Zero-point energy of ¹³⁸Ba¹³⁰Te from local energies

The ¹Σ⁺ state of ¹³⁸Ba¹³⁰Te, not rotating, is modelled in cm⁻¹ on the whole line by

H = −0.3049 d²/dx² + V, V = 30160y² + 200y³ + 600y⁴, y = 1 − e⁻ˣ < 1.

Here x = 1.1(r − 2.934) for a bond length r in Å, and the reduced mass 66.893 u gives the kinetic coefficient K = 0.3049. V was fitted to CCSD(T)/def2-TZVPP energies from 2.65 to 3.31 Å (rms error 2 cm⁻¹ about its unrounded minimum) and made to keep a single well outside that range; the rounded numbers define H.

Enclose the lowest eigenvalue E₀, and test the spectroscopic formulas for ¹³⁸Ba¹³⁰Te against it. All claims are about this model, not about experiment.

Bounds, including any figure marked "at least", are rounded outwards (lower ones down, upper ones up). Slacks and percentages come from the printed numbers.

Expanding, V = 30160(x² − 0.9934x³ + 0.5933x⁴ + …). Perturbation theory then gives levels Y₀₀ + ωₑ(v + ½) − ωₑxₑ(v + ½)², with ωₑ = 2√(0.3049·30160) = 191.78930106, ωₑxₑ = 0.29279384 and Dunham's constant Y₀₀ = 0.00201895.

A Morse curve D(y − η)² has levels (2v + 1)√(KD)(1 − η) − K(v + ½)². With D = 30143.3 and η = 0, V minus that curve is about 16.7y² + 200y³ + 600y⁴, which is at least 0 (lowest at y = 0.000). So

E₀ ≥ √(0.3049·30143.3) − 0.3049/4 ≥ 95.791.

For A = d/dx + W(y), H = K A†A + U with U = V − KW² + K(1 − y)dW/dy, so E₀ ≥ min U. A linear W repeats the Morse comparison. A term wy² in W would cancel the 200y³ at w ≈ 1.04, and keeps U bounded below for |w| < √(600/0.3049) = 44.4. Take

W = −0.496685 + 314.52y + 1.04y²,
U ≈ 95.82193 − 0.001606y − 1.89y² + 0.5339y³ + 599.7y⁴.

U has minima 95.82047 at y = −0.040 and 95.82041 at y = 0.040, so E₀ ≥ 95.8204. That removes 91% of the Morse bound's slack. It is still 0.0031 under the best upper bound below, 95.82346589. In an uncertified grid solution the discarded K⟨A†A⟩ accounts for under 10⁻⁵ cm⁻¹, and the rest is the mean of U above the bound.

From above, take φ = exp(−314x − 314.5e⁻ˣ). Integrating by parts, 629⟨yⁿ⁺¹⟩ = (1 − n)⟨yⁿ⟩ + n⟨yⁿ⁻¹⟩, so ⟨y⟩ = 0.001590, ⟨y²⟩ = 0.001589825119, ⟨y³⟩ = 2.5275×10⁻⁶ and ⟨y⁴⟩ = 7.57460×10⁻⁶. The kinetic energy is 0.3049·314/2, and

E₀ ≤ ⟨H⟩ ≈ 47.86930000 + 47.94912560 + 0.00050551 + 0.00454476, at most 95.8234759.

The local energy Hφ/φ ≈ 95.8148 + 2.265y² + 200y³ + 600y⁴ has variance σ² = 0.0026064. Also V ≥ 30100y², which puts E₁ above 286.7. Temple's inequality, E₀ ≥ ⟨H⟩ − σ²/(E₁ − ⟨H⟩), then lowers ⟨H⟩ by 0.0026064/(286.7 − 95.8234759) ≈ 0.00001365, to E₀ ≥ 95.8234622.

Now multiply φ by a polynomial F(y). Any positive ψ gives Barta's bound E₀ ≥ min Hψ/ψ, which is the factorization with W = −ψ′/ψ; a linear program chooses F for it. Temple's bound uses the F of lowest energy (Ritz's). Each slack is the distance below 95.82346589, relative to the anharmonic shift |E₀ − ωₑ/2| = 0.0712.

degree ≤ | Barta | slack | Temple | slack | Ritz (upper) | time
0 | 95.170 | 918% | 95.8234622 | 0.0052% | 95.8234759 | 300 ms
2 | 95.796 | 39% | 95.8234623 | 0.0050% | 95.8234677 | 400 ms
4 | 95.8193 | 5.9% | 95.82346587 | 2.8×10⁻⁵% | 95.82346589 | 500 ms
6 | 95.823414 | 0.073% | 95.82346588 | 1.4×10⁻⁵% | 95.82346589 | 800 ms
8 | 95.82346545 | 0.00062% | 95.82346588 | 1.4×10⁻⁵% | 95.82346589 | 1.4 s

Barta's certificate for degree ≤ 6 is F = 1 − 0.0032829y − 0.014088y² − 0.3538y³ − 1.05y⁴ − 0.776y⁵ + 1.2y⁶. Its local energy dips to 95.8234188 at y = −0.075, 95.8234146 at y = −0.005 and 95.8234148 at y = 0.065, while φ has an rms width of 0.040 in y. Sturm's theorem shows that neither F nor (H − 95.823414)(Fφ)/φ has a root with y ≤ 1.

Barta's bound passes Temple's for φ alone at degree 8. For ¹³⁸Ba¹³⁰Te the best enclosure is 95.82346588 ≤ E₀ ≤ 95.82346589 cm⁻¹. Hence ωₑ/2 = 95.8947 is too high by at least 0.071, ωₑ/2 − ωₑxₑ/4 = 95.82145 is too low by at least 0.0020 and ωₑ/2 − ωₑxₑ/4 + Y₀₀ = 95.82347102 is too high by at least 5.1×10⁻⁶.

Gaps and ratios use the printed bounds unless stated. Intermediate decimals and uncertified values are each rounded from full precision. The final lower bound is the table's at degree 6, and the worked certificates are lower rungs.